Lower bounds from spin-reflection positivity for a nine-site piece of the square lattice in the Hubbard model

The sites, with one orbital each, lie on a square grid:

 1   2   3   4
     5   6
 7   8   9

The 10 nearest-neighbour bonds are 1–2–3–4, 5–6, 7–8–9, 2–5, 3–6, 5–8 and 6–9. The Hamiltonian is H = −t Σ hᵢⱼ + U Σ nᵢ↑nᵢ↓, where hᵢⱼ = Σσ (c†ᵢσ cⱼσ + h.c.) hops along a bond. Here t = 1 and U = 6, so energies are in units of t.

E(M) is the lowest energy of this finite lattice model with nine electrons and Sᶻ = M, that is, with total spin at least M. We certify these energies and the spin gap.

Bounds are rounded outwards (lower ones down, upper ones up), unless marked ≈. Differences and percentages come from the printed numbers.

Sites 1, 3, 5, 7 and 9 form one sublattice, against four in the other, and we start from half the difference, M = 1/2. Exchange particles and holes for the down spins, with a sign on one sublattice. A state becomes a 126×126 matrix W, indexed by the occupations a of five up electrons and b of five down holes. H acts as L(W) = TW + WT + D∘W, where T is the spinless hopping, ∘ multiplies entries, and D(a, b) = 30 − 6a·b. The cross term is minus a Gram matrix.

Replacing a Hermitian W by |W| can't raise that term and changes no other, so some lowest state has W₀ ⪰ 0 (Lieb). If W ≻ 0 and L(W) ⪰ eW, then E(1/2) tr(W₀W) = tr(W₀L(W)) ≥ e tr(W₀W). This matrix form of Barta's bound needs only 126×126 factorizations for 15,876 amplitudes. The one-electron levels are ±2.574, ±1.521, ±0.907, ±0.488 and 0. W = 1 has L(W) = 2T, so the lowest five give e ≈ 2×(−5.490) = −10.980. The best determinant found gives −3.12965 and a converged Lanczos vector −3.85429. Errors below are measured from the latter, as shares of the correlation energy between the two, 0.72464.

The matrix exp(−βT) is a projected spin-density-wave state, and multiplying its entries by exp(−gD), a Gutzwiller factor, keeps it positive. With tr W² = 1 and δ = 10⁻⁷ added to the diagonal, the largest e and the Rayleigh quotient bracket E(1/2) (a dash is below −100):

β | g = 0 | g = 0.05 | g = 0.1 | g = 0.2 | g = 0.3
0.15 | [−7.1, −2.4] | [−7.9, −2.0] | [−8.6, −1.5] | [−9.6, −0.9] | [−10.2, −0.5]
0.3 | [−6.2, −3.34] | [−5.7, −3.10] | [−6.8, −2.6] | [−8.4, −1.6] | [−9.5, −0.9]
0.4 | [−17, −3.30] | [−4.9, −3.40] | [−5.8, −3.09] | [−7.7, −2.1] | [−9.0, −1.2]
0.7 | [−91, −2.1] | [−17, −3.28] | [−5.0, −3.60] | [−6.3, −2.92] | [−8.0, −1.8]
1.5 | [–, 0.3] | [−40, −1.8] | [−14, −3.12] | [−6.6, −3.46] | [−7.1, −2.5]
3 | [–, 1.7] | [−54, −0.7] | [−23, −2.3] | [−10.8, −3.35] | [−9.2, −2.6]

The best lower bound here, at β = 0.4 and g = 0.05, errs by 144%, and the best upper bound, at β = 0.7 and g = 0.1, by 35%. Lanczos vectors grown from W = 1 needn't be positive, so δ is tuned for their lower bounds.

steps | least eigenvalue of W | δ | E(1/2) ≥ | error | E(1/2) ≤ | error
4 | −0.001 | 0.03 | −5.46 | 222% | −3.444 | 57%
8 | −0.01 | 0.03 | −4.93 | 148% | −3.759 | 13%
12 | −4×10⁻⁴ | 0.01 | −4.97 | 154% | −3.829 | 3.5%
16 | 6×10⁻⁵ | 0.003 | −4.61 | 104% | −3.8459 | 1.2%
24 | 0.001 | 0.001 | −4.08 | 31% | −3.85404 | 0.034%
32 | 0.002 | 10⁻⁴ | −3.877 | 3.1% | −3.85428 | 0.0014%

After 117 Lanczos steps, W's eigenvalues begin 0.638, 0.305, 0.268, 0.245 and 0.238. With δ = 10⁻⁷ it proves −3.85431 ≤ E(1/2) ≤ −3.85429, in 0.2 s. Other sectors go the same way.

M | size of W | free electrons | E(M) ≥ | E(M) ≤ | E(M) − E(M − 1)
1/2 | 126 | −10.980 | −3.8544 | −3.8542 | –
3/2 | 84 | −10.004 | −3.5253 | −3.5252 | [0.3289, 0.3292]
5/2 | 36 | −8.190 | −2.8858 | −2.8857 | [0.6394, 0.6396]
7/2 | 9 | −5.148 | −1.7643 | −1.7642 | [1.1214, 1.1216]
9/2 | 1 | 0.000 | 0.0000 | 0.0000 | [1.7642, 1.7643]

So the ground state is a doublet, and the lowest state of higher spin is 0.3289 to 0.3292 above it, against 0.976 for free electrons.